Frustrating spins 1/2 and 7/2 on an octahedron

Sites 1, 3 have spin s = 1/2; sites 2, 4, 5, 6 have spin s = 7/2. H = Σ J Sᵢ·Sⱼ over 12 bonds:
J = 1 on 1–2, 1–4, 1–5, 2–3, 3–4, 3–6
J = x on 1–3, 2–5, 2–6, 4–5, 4–6, 5–6
As x rises from 0, bound the first point x* at which the ground state's total spin changes.

Bounds are rounded outwards (lower ones down, upper ones up), and the intercepts and slopes of the states' lines are rounded up. Percentages come from the printed bounds.

Write H = A + xB. For x ≤ 0, Lieb–Mattis applies to the sublattices {1,3} and {2,4,5,6}, of spins 2×1/2 = 1 and 4×7/2 = 14, so S = 13. Let E be the lowest energy with S = 13, and F that of the other 15 sectors. Certified diagonalization (<0.1 s) gives, at x = 0:
S | multiplets | energy ≥ | slope ⟨B⟩ ≤
9 | 85 | −10.063 | 10.742
10 | 61 | −10.441 | 21.808
11 | 41 | −10.803 | 33.906
12 | 25 | −11.153 | 47.035
13 | 13 | −11.491 | 61.195
14 | 5 | −0.839 | 61.384
15 | 1 | 10.499 | 61.501
The 9 sectors left out have energy ≥ −9.667.

Split B into solvable pieces, with S(…) summing spins:
  0.5 S(2,4)·S(5,6) ≥ −0.5×7×(7 + 1) = −28
  0.25 S(2,5,6)² ≥ 0.25×(1/2)×(3/2) = 0.1875; likewise S(4,5,6)²
  S₁·S₃ ≥ −(1/2)×(1/2 + 1) = −0.75
Pairs in several pieces get their full J: 2×0.5 = 1 on 2–5, 5–6 (and pairs equivalent by symmetry). Subtract the squares' s(s+1) terms, 1.5×15.75 = 23.625. So B ≥ −28 + 2×0.1875 − 0.75 − 23.625 = −52. By Weyl, F ≥ −11.153 − 52x while E's state at x = 0 gives E ≤ −11.49 + 61.195x, so x* ≥ 0.337/113.195 ≥ 0.00297.

E and F are concave, so they lie above their chords and below their states' lines ⟨A⟩ + x⟨B⟩. The spin holds while one of E's lines is under F's chords, and has changed once one of F's lines is under E's chords. A coarse scan first finds the spin changed at x = 0.5, so start there.
x = 0.5: E ≥ 18.857 with line −10.854 + 59.424x, and F ≥ −26.648 (S = 0) with line −5.314 − 42.665x.
  −11.49 + 61.195x minus F's chord is −0.337 at 0 and 45.7555 at 0.5, so x* ≥ 0.5×0.337/46.0925 ≥ 0.0036.
  S = 12's line from x = 0, −11.152 + 47.035x, minus E's chord is 0.339 at 0 and −6.4915 at 0.5, so x* ≤ 0.5×0.339/6.8305 ≤ 0.025.
x = 0.01: E ≥ −10.8785 with line −11.4902 + 61.1871x, and F ≥ −10.6823 (S = 12) with line −11.1524 + 47.0236x.
  [0, 0.01] is safe: at worst, at 0.01, −10.878 < −10.683.
  −11.4902 + 61.1871x minus F's chord is −0.196029 at 0.01 and 45.75135 at 0.5, so x* ≥ 0.01 + 0.49×0.196029/45.947379 ≥ 0.012.
x = 0.03: E ≥ −9.6549 with line −11.4899 + 61.1705x, and F ≥ −9.7867 (S = 10) with line −10.4394 + 21.7604x.
  −11.4899 + 61.1705x minus F's chord is −0.195895 at 0.01 and 0.131915 at 0.03, so x* ≥ 0.01 + 0.02×0.195895/0.32781 ≥ 0.0219.
  −11.1524 + 47.0236x minus E's chord is 0.196336 at 0.01 and −0.086792 at 0.03, so x* ≤ 0.01 + 0.02×0.196336/0.283128 ≤ 0.0239.
x = 0.023: E ≥ −10.0831 with line −11.49 + 61.1765x, and F ≥ −10.0711 (S = 12) with line −11.1522 + 47.0082x.
  [0.01, 0.023] is safe: at worst, at 0.023, −10.082 < −10.072.
  −11.4899 + 61.1705x minus F's chord is −0.0118785 at 0.023 and 0.131915 at 0.03, so x* ≥ 0.023 + 0.007×0.0118785/0.1437935 ≥ 0.02357.
  −11.1522 + 47.0082x minus E's chord is 0.0120886 at 0.023 and −0.087054 at 0.03, so x* ≤ 0.023 + 0.007×0.0120886/0.0991426 ≤ 0.02386.
x = 0.024: E ≥ −10.0219 with line −11.49 + 61.1757x, and F ≥ −10.0241 (S = 12) with line −11.1521 + 47.007x.
  −11.4899 + 61.1705x minus F's chord is −0.0118785 at 0.023 and 0.002292 at 0.024, so x* ≥ 0.023 + 0.001×0.0118785/0.0141705 ≥ 0.02383.

So 0.02383 ≤ x* ≤ 0.02386. The width is 0.13% of the lower end, and Weyl's bound reached 12% of that end. To first order in x, S = 12 would cross at (−11.153 + 11.491)/(61.195 − 47.035) ≈ 0.0239. Classical spins start to cant near 0.0238. Further diagonalization finds a ground state with S = 12 at x = 0.0239; S = 0 at x = 0.5, 1, 1.5, 2, 3, 5 and 10.